Weighted cluster bounds for the Hubbard model on the chain at n = 1

Spin-½ electrons move on an infinite one-dimensional lattice. The bonds are j–(j+1). Each site has two bonds.

  H = −Σ_bonds t T_ij + Σ_sites (U/2) q_i²,

with T_ij = Σ_σ (c†_iσ c_jσ + h.c.) and q_i = n_i − 1. Here t = 1 and U = 3. There is n = 1 electron per site, and e is the ground-state energy per site. How well do clusters of 2 to 8 sites, and stars, bound e from below?

Bounds are rounded outwards (lower ones down, upper ones up), and levels are rounded down unless marked “about”. Unless stated otherwise, gaps and percentages come from the printed numbers.

Single bonds. Sharing each site's terms equally among its bonds writes H as a sum of two-site operators h.
  1 per cell: h = −T_12 + 0.75(q_1² + q_2²). Its covalent and even ionic singlets form [[0, −2], [−2, 1.5]]. With N = 0 to 4 electrons the lowest levels are 1.5, −0.25, 0.75 − 0.25√73 ≥ −1.3861, −0.25 and 1.5.
The minima add, so e ≥ −1.3861.

Stars. Give each site its own terms and half of each of its bonds. Its neighbours then enter through a single orbital 2, with hopping ½√(Σt²).
  Σt² = 2 × 1², so h = −√0.5 T_12 + 1.5 q_1², with lowest levels 1.5, 0.75 − 0.25√17 ≥ −0.2808, 0.75 − 0.25√41 ≥ −0.8508, 0.75 − 0.25√17 ≥ −0.2808 and 1.5 for N = 0 to 4.
So e ≥ −0.8508.

Upper bounds come from trial states. Uncorrelated sites, filled at random so as to minimize just the on-site terms, have energy 0. A Hartree–Fock state in a doubled cell (local spins up to 0.31, hardly any net spin) gives e ≤ −0.5950. Matrix-product states of bond dimension 16, 40 and 100 give e ≤ −0.6870, −0.6898 and −0.6900. A gap is the distance from a lower bound to −0.6900, relative to the energy 0.6900 gained over the uncorrelated sites.

Anderson's clusters. Averaging a ground state over the lattice's symmetries keeps its energy and gives equivalent terms equal means. So if a cluster operator h has the same total coefficient, for each type of term, as one cell of H, then e = ⟨h⟩, which is at least the lowest level λ of h over all sectors of particle number and Sᶻ. Particle–hole symmetry makes a chemical potential unnecessary. A cluster's means refer to the lowest state of h, or to a mixture if there are several. The table gives the lower bound on e when each total is shared equally, and when the shares are optimized.
row | sites | bonds | largest sector | equal weights | optimized | gap | seconds
(a) | 0 1 2 | 2 | 9 | −0.9101 | −0.8472 | 23% | <0.1
(b) | 0 1 2 3 | 3 | 36 | −0.9098 | −0.8145 | 18% | <0.1
(c) | 0 1 2 3 4 | 4 | 100 | −0.8181 | −0.7471 | 8.3% | <0.1
(d) | 0 1 2 3 4 5 | 5 | 400 | −0.8205 | −0.7390 | 7.1% | 0.2
(e) | 0 1 2 3 4 5 6 | 6 | 1225 | −0.7810 | −0.7181 | 4.1% | 0.7
(f) | 0 1 2 3 4 5 6 7 | 7 | 4900 | −0.7829 | −0.7151 | 3.6% | 8
With equal weights (d) and (f) each lose to some smaller cluster. Optimized, (c) with 5 sites beats every equal-weight row.

Number the sites as listed, from 1. Row (a) has bonds 12 23. Its optimized weights round to
  h = −(T_12 + T_23)/2 + 0.15(q_1² + q_3²)/2 + 1.35 q_2².
With 0, 1, 2, … electrons the lowest levels are about 1.50, −0.16, −0.807, −0.847, −0.807, −0.16, 1.50. The proved minimum gives e ≥ −0.8472.

Row (c) has bonds 12 23 34 45. Its optimized weights round to
  h = −0.31(T_12 + T_45)/2 − 0.69(T_23 + T_34)/2 + 0.01(q_1² + q_5²)/2 + 0.89(q_2² + q_4²)/2 + 0.6 q_3².
The levels are about 1.50, 0.47, −0.27, −0.61, −0.740, −0.747, −0.740, −0.61, −0.27, 0.47, 1.50. The proved minimum gives e ≥ −0.7472. A separate certificate, not shown, has less rounded coefficients, and its own minimum over all particle numbers gives −0.7471.

Row (d) has bonds 12 23 34 45 56. Its optimized weights round to
  h = −0.17(T_12 + T_56)/2 − 0.5(T_23 + T_45)/2 − 0.33 T_34 + 0.03(q_1² + q_6²)/2 + 0.5(q_2² + q_5²)/2 + 0.97(q_3² + q_4²)/2.
The levels are about 1.50, 0.59, −0.09, −0.43, −0.67, −0.709, −0.739, −0.709, −0.67, −0.43, −0.09, 0.59, 1.50. The proved minimum gives e ≥ −0.7391. A separate certificate with less rounded coefficients gives −0.7390.

Row (e) has bonds 12 23 34 45 56 67. In its certificate, h is the sum over rows of the coefficient times the average of the operators.
operators | equal share | mean at equal shares (uncertified) | optimized coefficient, rounded
T_ij, total −1:
  T_12, T_67 | 1/3 | 1.42 | −0.13
  T_23, T_56 | 1/3 | 0.97 | −0.35
  T_34, T_45 | 1/3 | 1.16 | −0.52
q_i², total 1.5:
  q_1², q_7² | 2/7 | 0.22 | 0
  q_2², q_6² | 2/7 | 0.30 | 0.38
  q_3², q_5² | 2/7 | 0.28 | 0.69
  q_4² | 1/7 | 0.30 | 0.43
The levels are about 1.50, 0.72, 0.11, −0.26, −0.54, −0.668, −0.715, −0.718, −0.715, −0.668, −0.54, −0.26, 0.11, 0.72, 1.50. The proved minimum gives e ≥ −0.7181. Equal weights let ⟨T_12⟩ exceed ⟨T_23⟩ by 0.45, and the optimum brings both to about 1.14.

Reweighting (e) gains 0.0629, or 69% of its gap at equal weights. By the unrounded bounds of separate runs, reweighting only q_i² gives 25% of that gain and only T_ij gives 19%.

The gap 0.0281 of (e) splits among the terms of H by the difference of their uncertified means:
term | coefficient per site | mean in the bound | in the best trial state | part of the gap
T_ij | −1 | 1.1419 | 1.0919 | 0.050
q_i² | 1.5 | 0.2826 | 0.2679 | −0.022

Result: −0.7151 ≤ e ≤ −0.6900, a gap of 3.6%. The lower bound comes from row (f), by a separate certificate that is not shown. The best mean-field energy found, −0.5950, is too high by 0.0950 to 0.1201.